Error bounds on the dipole moment μ_y of isocyanic acid

Isocyanic acid, CHNO, has the SMILES N=C=O, whose order numbers its heavy atoms. It is held planar, with these (y, z) in Å: N1 (−0.25, −0.73), C2 (−0.11, 0.48), O3 (−0.14, 1.65), H on N1 (0.51, −1.40). Ĥ is the Coulomb Hamiltonian of 14 electrons (8 more are frozen) in 10 orbitals: 5a′² 6a′² 7a′² 1a″² 8a′² 9a′² 2a″² of Hartree–Fock (RHF) in cc-pVDZ, and the lowest 3 of the 5 virtual combinations closest to the STO-3G space. Its rounded integrals define a finite-basis problem, not the continuum one. Energies are in mEh, with totals counted from E(RHF) = −167.777 Eh. The Fock levels are 5a′ −1257 (54% on N1), 6a′ −806 (49% on N1), 7a′ −724 (75% on O3), 1a″ −649 (49% on O3), 8a′ −638 (45% on O3), 9a′ −478 (64% on N1), 2a″ −445 (62% on N1), 10a′ 240 (57% on C2), 3a″ 307 (58% on C2) and 11a′ 500 (37% on C2). Percentages are uncertified weights of orbitals on atoms and, below, of vectors in excitations i → a of the RHF determinant (only the largest are listed).

ψ is the lowest of 2528 ¹A′ states (in Cs), and A is the dipole moment μ_y, Σqy over all charges q, about the centre of nuclear charge (in D). Operators are projected on these states. Enclose ⟨A⟩ in ψ from the means E, a and standard deviations σ, Δ of Ĥ, A in trial states φ: configuration interaction truncated by excitation rank. A sharp floor under the second level may be used. Bounds are rounded outwards. Widths are taken from the printed bounds; other table entries, intermediate steps and diagnostics use unrounded values.

As an exception, ratios quoted in the text come from the printed numbers. Bounds on sin θ are rounded up, and the worst-case cos θ down.

The one-electron matrix of A has the rounded eigenvalues −2.52, −2.02, −0.88, −0.4, −0.14, 0.01, 0.47, 0.59, 1.39, 2.39, and the frozen electrons add 0.80. Filling the unrounded ones from either end with 7 pairs gives A₋ = −10.2 ≤ A ≤ A₊ = 9.5. Shell by shell, RHF gives 0.8016 (frozen electrons) − 2×0.0740 (5a′) − 2×0.6039 (6a′) − 2×0.0507 (7a′) + 2×0.0323 (1a″) − 2×0.0061 (8a′) + 2×0.8478 (9a′) + 2×0.2632 (2a″) ≈ 1.619. The determinant's Δ² = 2×1.47² (6a′ → 10a′) + 2×0.705² (8a′ → 11a′) + 2×0.580² (6a′ → 11a′) + 2×0.494² (7a′ → 11a′) + 2×0.470² (9a′ → 11a′) + 2×0.464² (8a′ → 10a′) + … ≈ 2.83², and its σ² = 391² is 15% 9a′ 2a″ → 10a′ 3a″, 14% 1a″ 8a′ → 10a′ 3a″ and 8.0% 2a″² → 3a″². The second ¹A′ level (53% 9a′ → 10a′), rounded down, is β = 239. A verified Cholesky factorization of Ĥ − β plus a rank-one term proves that only ψ lies below it (this step needs the whole matrix, and is not timed below).

Write ψ = φ cos θ + χ sin θ, with χ ⊥ φ. Any admixture of levels above β adds to the spread of φ's energy, so (Temple, Eckart) tan θ ≤ σ/(β − E), which for CISD is 160.9/(239 + 86.8): at worst, sin θ = 0.4429 and cos θ = 0.8965. If B ⪰ 0 has mean b in φ, Cauchy–Schwarz gives ⟨B⟩ ≥ ⟨ψ|B|φ⟩²/b ≥ (b cos θ − Δ sin θ)²/b for a positive bracket (Weinhold). Here a = 1.45 and Δ = 2.729. For B = A + 10.2 the bracket is 11.65×0.8965 − 2.729×0.4429 = 9.24, so ⟨A⟩ ≥ −10.2 + 9.24²/11.65 ≈ −2.9. For B = 9.5 − A the bracket is 8.05×0.8965 − 2.729×0.4429 = 6.01, so ⟨A⟩ ≤ 9.5 − 6.01²/8.05 ≈ 5.1.

The same steps for each trial state, with the milliseconds taken to find it, give:
φ | dimension | ms | E | σ | a | Δ | sin θ ≤ | lower | upper
RHF | 1 | <0.1 | 0.0 | 391 | 1.62 | 2.83 | 0.854 | −9.1 | 9.2
CISD | 136 | 2 | −86.8 | 161 | 1.45 | 2.73 | 0.443 | −2.9 | 5.1
CISDT | 604 | 36 | −94.5 | 78.0 | 1.44 | 2.72 | 0.228 | −0.4 | 3.1
CISDTQ | 1528 | 490 | −96.4 | 26.7 | 1.43 | 2.71 | 0.0795 | 0.93 | 1.91
CISDTQ5 | 2268 | 1700 | −96.6 | 6.22 | 1.43 | 2.71 | 0.0186 | 1.32 | 1.54

The RHF value, 1.619, is first excluded by CISDTQ5, and that proves that correlation in this space lowers ⟨A⟩ by 0.07 to 0.30 D. ⟨A⟩ is positive, as CISDTQ is the first to prove. The width at CISDTQ5 is 118% of 0.186, the distance from RHF's 1.619 to the uncertified true 1.433.

Diagonalization (uncertified) gives E₀ = −96.60 and ⟨A⟩ = 1.433, and locates the slack. For some of the trial states, the table compares the bound on sin θ that an exact E₀ would allow with the true value, and then shows what the error χ is made of and how much it changes ⟨A⟩:
φ | E − E₀ | Eckart's √((E − E₀)/(β − E₀)) | true sin θ | χ | unsigned cosine of χ and (A − a)φ | linear term, sin 2θ ⟨χ, Aφ⟩ | ⟨A⟩ − a
CISD | 9.8 | 0.18 | 0.072 | 69% triples | 0.014 | −0.0056 | −0.012
CISDT | 2.1 | 0.080 | 0.029 | 90% quadruples | 0.036 | −0.0055 | −0.0069
CISDTQ | 0.16 | 0.023 | 0.0065 | 88% 5-fold excitations | 0.012 | −0.00044 | −0.00056
CISDTQ5 | 0.0082 | 0.0050 | 0.0014 | 98% 6-fold excitations | 0.0034 | −2.5×10⁻⁵ | −3.0×10⁻⁵

At CISDT, the bound on sin θ is 7.9 times the truth: it allows for an error only 336 above E₀, while the root-mean-square excitation is 2730. For CISDT, (A − a)φ is 93% singles and χ mainly quadruples, and taking the two as parallel overstates the linear term 28-fold.

With CISDTQ5's sin θ ≤ 0.0186, other observables are bounded too:
observable | range | RHF | a | Δ | lower | upper
electron repulsion, Σ1/r_ij over pairs of the 14 active electrons (in Eh) | [34.85, 43.19] | 36.75 | 36.592 | 0.884 | 36.558 | 36.628
kinetic energy, ½Σp² over the 14 active electrons (in Eh) | [24.9, 37] | 27.22 | 27.23 | 1.64 | 27.17 | 27.30

Varying C2–O3 (moving its two sides rigidly), with new orbitals, CISDTQ5 gives:
C2–O3 | β − E | σ | sin θ ≤ | range | a | Δ | lower | upper
1.00 Å | 403 | 4.93 | 0.0123 | [−11.6, 9.1] | 1.50 | 2.78 | 1.42 | 1.57
1.17 Å | 336 | 6.22 | 0.0186 | [−10.2, 9.5] | 1.43 | 2.71 | 1.32 | 1.54
1.40 Å | 271 | 11.4 | 0.0420 | [−8.3, 10.3] | 1.40 | 2.58 | 1.17 | 1.64
1.60 Å | 214 | 12.9 | 0.0601 | [−8.3, 10.7] | 1.40 | 2.55 | 1.06 | 1.75
1.90 Å | 102 | 10.9 | 0.106 | [−8.2, 10.8] | 1.4 | 2.59 | 0.7 | 2.1